Moment hierarchy for the spin-1/2 Heisenberg model on the bond-decorated tungsten carbide net

Spins 1/2 sit on the infinite tungsten carbide net with an extra site on every bond. Its 3D cell has eight sites (A1, A2, B1 to B6), and B5(0,1,1) is B5 shifted by (0,1,1) cells. Each cell's twelve bonds are equivalent, with J = 1: A1–B1, A1–B2, A1–B3, A1–B4, A1–B5(0,1,1), A1–B6(−1,0,0), A2–B1, A2–B2(0,0,−1), A2–B3(1,0,−1), A2–B4(0,−1,0), A2–B5, A2–B6.
H = Σ J Sᵢ·Sⱼ counts each bond once, with ħ = 1. Bound the ground-state energy per site, e.

Bounds and proved ranges are rounded outwards (lower ends down, upper ends up), and a tiny safety margin can shift even round values. Gaps and percentages come from the printed numbers.

Let c be the mean of ⟨S·S⟩ over the bonds. Then e = 1.5 c. Squares give a first bound. Their four-spin terms cancel by S×S = iS, and an unbonded pair is given its extreme S·S.
Let S be A1's spin, and L the sum over B1, B2, B3, B4, B5(0,1,1), B6(−1,0,0). For U = −4S − 0.5 L + iS×L and V = 2 + S·L,
  0 ≤ U†·U + V² = 16 + 14S·L + L².
On average S·L = 6c and L² ≤ 12, so 84c ≥ −28.
Multiplying by 1/56 gives e ≥ −0.5000.

Any state bounds e from above. These repeat a unit along the given cell vectors, perhaps with commuting or disjoint gates on top, so that interval arithmetic can evaluate them on the infinite lattice.
optimized unit | repeated by | e ≤
eight unentangled spins | (1,0,0) (0,1,0) (0,0,1) | −0.375 + 10⁻⁶
eight spins with 12 commuting gates exp(−iθSᶻSᶻ), one a bond, in local axes | (1,0,0) (0,1,0) (0,0,1) | −0.4801
one 16-site cluster | (1,1,−1) (1,0,0) (0,1,1) | −0.4517
one 16-site cluster joined by four 4-site gates | (1,1,−1) (1,0,0) (0,1,1) | −0.4850

The matrix ⟨P†Q⟩ over any list of operators is positive semidefinite in every state. A ground state averaged over symmetries keeps its energy, so entries can be equated under translations and 24 point operations, and many vanish or coincide by spin symmetries and time reversal. Optimizing over the remaining entries, or moments, is a semidefinite program, whose dual certificate is verified in interval arithmetic. Lists are centred on A1 and B1, with 1 included, and reach is the sum of an operator's sites' distances from the centre, in bonds. For example, with A1, B1, B2 as sites 0 to 2, the matrix's real part, summed over components, includes
P \ Q | S₀ | S₁ | S₂ | iS₀×S₁ | iS₀×S₂
S₀ | 3/4 | c | c | −c | −c
S₁ | c | 3/4 | ⟨S₁·S₂⟩ | c | 0
S₂ | c | ⟨S₁·S₂⟩ | 3/4 | 0 | c
iS₀×S₁ | −c | c | 0 | 3/8 − (1/2)c | (1/2)⟨S₁·S₂⟩
iS₀×S₂ | −c | 0 | c | (1/2)⟨S₁·S₂⟩ | 3/8 − (1/2)c

rung | operators added (how many at each centre) | moments | e ≥ | relative gap to −0.4850 | seconds
1 | Sᵢ to reach 1 (7+3) | 5 | −1.1251 | 132% | <0.1
2 | Sᵢ to reach 5 (153+99) | 209 | −1.1251 | 132% | 0.3
3 | Sᵢ·Sⱼ on bonds to reach 5 (42+22) | 268 | −0.7151 | 47% | 0.5
4 | Sᵢ×Sⱼ on bonds to reach 5 (42+22) | 386 | −0.5362 | 11% | 0.9
5 | rank-2 SᵢSⱼ on bonds to reach 5 (42+22) | 386 | −0.5362 | 11% | 1
6 | products of spins two steps apart to reach 2 (63+33) | 634 | −0.4924 | 1.5% | 1
7 | three-spin products to reach 3 (84+44) | 1379 | −0.4894 | 0.91% | 3
8 | Sᵢ·Sⱼ on bonds to reach 7 (72+72); Sᵢ×Sⱼ on bonds to reach 9 (162+114); rank-2 SᵢSⱼ on bonds to reach 7 (72+72); products of spins two steps apart to reach 4 (153+123); three-spin products to reach 5 (84+124) | 4336 | −0.4887 | 0.76% | 39
Rank 2 is the symmetric traceless part of the tensor product, and pairs two steps apart get all three products. Three-spin products live on connected triples, as Sᵢ(Sⱼ·Sₖ) and Sᵢ·(Sⱼ×Sₖ). The levels of a six-arm star require 6c ≥ −2, but rungs 1, 2, 3, 4 and 5 have −4.500, −4.500, −2.860, −2.145 and −2.145. Rung 6 has −1.970.

Starting from rung 7's −0.4894, each group of operators is either dropped or extended by one shell, and the extensions' gains were used to choose rung 8:
operators | e ≥ if dropped | next reach (how many) | moments | e ≥ if extended
Sᵢ | −0.4916 | 6 (195+219) | 1963 | −0.4894
Sᵢ·Sⱼ on bonds | −0.4894 | 7 (72+72) | 1556 | −0.4894
Sᵢ×Sⱼ on bonds | −0.4962 | 7 (72+72) | 1730 | −0.4891
rank-2 SᵢSⱼ on bonds | −0.4894 | 7 (72+72) | 1907 | −0.4894
products of spins two steps apart | −0.4908 | 4 (153+123) | 2061 | −0.4891
three-spin products | −0.4924 | 5 (84+124) | 2237 | −0.4892
Dropping Sᵢ×Sⱼ on bonds costs most, 0.0068 or 155% of that rung's gap. Adding Sᵢ·Sⱼ on bonds gained 0.41 at first, but none of that is lost by dropping them now.

Rung 8 raises the −0.5000 worked out above to −0.4887, with a separate certificate that isn't printed. So −0.4887 ≤ e ≤ −0.4850, which is 0.1100 to 0.1137 below the unentangled state's −0.375. Quantum Monte Carlo on 1728 sites at temperature 1/40 gives an uncertified −0.4859 ± 0.0001, 76% of the way from the lower bound to the upper. Minimizing and maximizing a mean under rung 7 and e ≤ −0.4850 bounds it too.
symmetry-averaged mean | rung 8, uncertified | proved range
S·S on A1–A2 (2 steps) | 0.167 | 0.127 to 0.201
S·S on A1–B6 (3 steps) | −0.183 | −0.226 to −0.133
S·S on A1–B1(0,0,1) (3 steps) | −0.183 | −0.235 to −0.118
S·S on A1–A1(1,0,0) (4 steps) | 0.149 | 0.058 to 0.232
S·S on A1–A1(0,0,1) (4 steps) | 0.151 | ≥ 0.025 (valid, but the solve stopped short)

At other values of the spin S, rung 7 and a state with commuting gates, its repeating unit and angles chosen afresh for each row, give these bounds, beside the rung's uncertified means, all divided by S²:
S | e/S² ≥ | e/S² ≤ | relative gap | c | S·S on A1–A2
1 | −1.7245 | −1.6989 | 1.5% | −1.15 | 0.81
3/2 | −1.6480 | −1.6301 | 1.1% | −1.10 | 0.87
2 | −1.6103 | −1.5966 | 0.86% | −1.07 | 0.90
5/2 | −1.5879 | −1.5768 | 0.70% | −1.06 | 0.92
3 | −1.5731 | −1.5637 | 0.60% | −1.05 | 0.93